Uncertainty principles compared for a Coulomb-plus-quadratic potential in two dimensions

A particle in two dimensions has H = −∇² + V with V = 9r² − 4/r (ħ²/2m = 1). E₀ is its lowest energy with angular momentum ℓ = 2. Find which inequalities for the kinetic energy T bound E₀, and how well.

Bounds are rounded outwards (lower ones down, upper ones up). Gaps and percentages come from the rounded numbers as printed.

Writing ψ = r²e^(2iθ)f(r) makes f a radial function in 6 dimensions, with ∇²f = f″ + 5f′/r and weight r⁵.

The radial field r^q has divergence (q + 5)r^(q − 1), so Cauchy–Schwarz gives 4T⟨r^(2q)⟩ ≥ (q + 5)²⟨r^(q − 1)⟩². The power means ⟨r^k⟩^(1/k) grow with k.

Hardy, q = −1. T ≥ 4⟨1/r²⟩, so H ≥ U = 9r² − 4/r + 4/r², and
  r²(U − 27/4) = 9r⁴ − 27r²/4 − 4r + 4 = 9(r² − 11/20)² + (63/20)(r − 40/63)² + 193/25200 ≥ 0
gives E₀ ≥ 27/4 = 6.75.

Coulomb, q = 0. With s = 1/⟨1/r⟩, T ≥ 25/(4s²), while ⟨r²⟩ ≥ s² and ⟨1/r⟩ = 1/s. So ⟨H⟩ ≥ F = 9s² − 4/s + 25/(4s²), and
  s²(F − 52/5) = 9s⁴ − 52s²/5 − 4s + 25/4 = 9(s² − 7/10)² + (11/5)(s − 10/11)² + 6/275 ≥ 0
gives E₀ ≥ 52/5 = 10.4.

Heisenberg, q = 1. With s = √⟨r²⟩, T ≥ 9/s². But ⟨1/r⟩ ≥ 1/s points the wrong way for −4/r, so the minimum of 9s² − 4/s + 9/s², about 13.88, is not shown to be a bound. Numerically it lies above E₀.

Sharing T. A share α holds off the attraction, as αT − 4⟨1/r⟩ ≥ −16/(25α) by q = 0, and the rest uses q = 1, with s = √⟨r²⟩ and T ≥ 9/s². The best share is near 0.25. For α = 1/4 the rest is at least F = 9s² + 27/(4s²), and
  s²(F − 187/12) = 9s⁴ − 187s²/12 + 27/4 = 9(s² − 187/216)² + 23/5184 ≥ 0
gives E₀ ≥ −64/25 + 187/12 = 3907/300 > 13.023.

Upper bound. The mean energy of any trial state is at least E₀. The state f = e^(−a²r²/2) has ⟨rⁿ⁺²⟩/⟨rⁿ⟩ = (n + 6)/(2a²) and ⟨r⟩ = 15√π/(16a), and kinetic energy 3a². So ⟨H⟩ = 3a² + 27/a² − 3√π·a/2, which has a minimum near a = 1.85, and a = 11/6 gives E₀ ≤ 121/12 + 972/121 − 11√π/4 < 13.243.

So 13.023 ≤ E₀ ≤ 13.243, a gap of 2.1% of the kinetic energy (10.4). Numerically (uncertified) E₀ ≈ 13.2036. On the same scale the lower bounds 6.750, 10.400 and 13.023 miss it by 62%, 27% and 1.7%, and the upper by 0.38%.